A two-dimensional donor in a disc with a harmonic potential: Temple and Lehmann bounds

In effective atomic units, H = −½∇² − 1/r + 0.0002r² acts in the 2D continuum region r < 12, with ψ = 0 at r = 12. States go as e^(imφ). Enclose E, the lowest level with m = −3. Levels are counted within that sector.

Bounds, including intermediate ones, are rounded outwards (lower ones down, upper ones up). Gaps and percentages come from the printed numbers.

If E < ρ ≤ E₂, the second level, then (H − E)(H − ρ) ≥ 0. That gives Temple's E ≥ ⟨H⟩ − variance/(ρ − ⟨H⟩) whenever ⟨H⟩ < ρ. The term 0.0002r² is at least 0. Removing the wall at r = 12 lowers every level, to the Coulomb level n = 3 + 3/2 = 9/2, so E₂ ≥ −1²/(2·4.5²) ≥ −0.02470. A share 0.35 of the kinetic energy holds −1/r above its level n = 7/2, −(2/49)/0.35. The other 0.65 sees the empty cavity, whose second level exceeds 0.3308, so E₂ ≥ 0.65·0.3308 − (2/49)/0.35 ≥ 0.09840. The tangent 1/r ≤ (5/2)/r² + 1/10 turns the empty cavity's Bessel order 3 into 2. That function's second positive zero exceeds 8.417, so E₂ ≥ 8.417²/288 − 1/10 ≥ 0.1459. Rounding down, take ρ = 0.14.

Put r = 12x and write the radial function as r³ f(x). On 0 < x < 1,
  Hf = [−625x f″ − 4375f′ − (15000 − 5184x³)f]/(180000x).
The measure is x⁷ dx, and f needs f(1) = 0. The first three basis functions are
  f₁ = 1 − x,  Hf₁ = −(17/288)/x + 1/12 + (18/625)x² − (18/625)x³
  f₂ = x − x²,  Hf₂ = −(7/288)/x − 1/36 + (1/12)x + (18/625)x³ − (18/625)x⁴
  f₃ = x² − x³,  Hf₃ = −1/18 + (1/96)x + (1/12)x² + (18/625)x⁴ − (18/625)x⁵
i, j | ⟨fᵢ, fⱼ⟩ | ⟨fᵢ, Hfⱼ⟩ | ⟨Hfᵢ, Hfⱼ⟩
1, 1 | 1/360 | 244451/1663200000 | ≈4.99635130e-5
1, 2 | 1/495 | 258833/1853280000 | ≈5.78491523e-5
2, 2 | 1/660 | ≈1.37730248e-4 | ≈6.79017287e-5
1, 3 | 1/660 | 415411/3243240000 | ≈6.33646311e-5
2, 3 | 1/858 | ≈1.29825051e-4 | ≈7.53377214e-5
3, 3 | 1/1092 | 451151/3603600000 | ≈8.46382503e-5

Alone, f₁ has ⟨H⟩ ≈ 0.0529 and variance 0.01519. Subtracting 0.01519/0.0871 ≈ 0.174 gives E ≥ −0.122.
The 2×2 secular equation ε² − 0.321348ε + 0.00578320 ≈ 0 has roots 0.019137 and 0.30222 (rounded up), so E ≤ 0.019137. Lehmann's vector, which maximizes the Temple bound, is near
  f = 5f₁ − 4f₂ = 5 − 9x + 4x²,
  Hf = −(19/96)/x + 19/36 − (1/3)x + (18/125)x² − (162/625)x³ + (72/625)x⁴,
with ⟨H⟩ ≈ 0.02264 and variance 0.001161. Subtracting 0.001161/0.1174 ≈ 0.00989 gives E ≥ 0.01275.
The 3×3 secular equation ε³ − 0.920892ε² + 0.145600ε − 0.00204655 ≈ 0 has roots 0.015562, 0.18176 and 0.72358 (rounded up), so E ≤ 0.015562. Lehmann's vector is near
  f = 12f₁ − 19f₂ + 8f₃ = 12 − 31x + 27x² − 8x³,
  Hf = −(71/288)/x + 13/12 − (3/2)x + (1898/1875)x² − (558/625)x³ + (486/625)x⁴ − (144/625)x⁵,
with ⟨H⟩ ≈ 0.01609 and variance 1.345e-4. Subtracting 1.345e-4/0.1239 ≈ 0.00109 gives E ≥ 0.01500.

More polynomials close the gap, which is given relative to Δ = E₂ − E ≈ 0.159:
functions | Ritz upper | Temple with Ritz's vector | Lehmann lower | gap/Δ | seconds
1 | 0.06 | −0.13 | −0.13 | 1.2 | 0.001
2 | 0.0192 | −0.0048 | 0.0128 | 0.040 | 0.002
3 | 0.01557 | 0.01336 | 0.01502 | 0.0035 | 0.004
4 | 0.015403 | 0.015361 | 0.015388 | 9.4e-5 | 0.005
6 | 0.01540117243 | 0.01540117207 | 0.01540117225 | 1.1e-9 | 0.008

The lower bound that each floor gives, with three functions (the last is min Hψ/ψ for a polynomial with one node):
floor | ρ | Lehmann
free atom | −0.0247 | no bound
shared kinetic energy | 0.0984 | 0.014562
inverse-square tangent | 0.1459 | 0.015082
local energy | 0.174 | 0.015369
At ρ = 0.14, raising the lower bound from 0.01502 to 0.01540117225 closes 69% of the 3-function gap.

Local-energy bounds on the same level with ∂ψ/∂r = −σψ at r = 12:
σ | lower | upper
0 | −0.02694 | −0.02693
0.08 | −0.01917 | −0.01916
0.8 | 0.00393 | 0.00394
∞ (ψ = 0) | 0.01540 | 0.01541
The level crosses zero between σ = 0.08 and 0.8.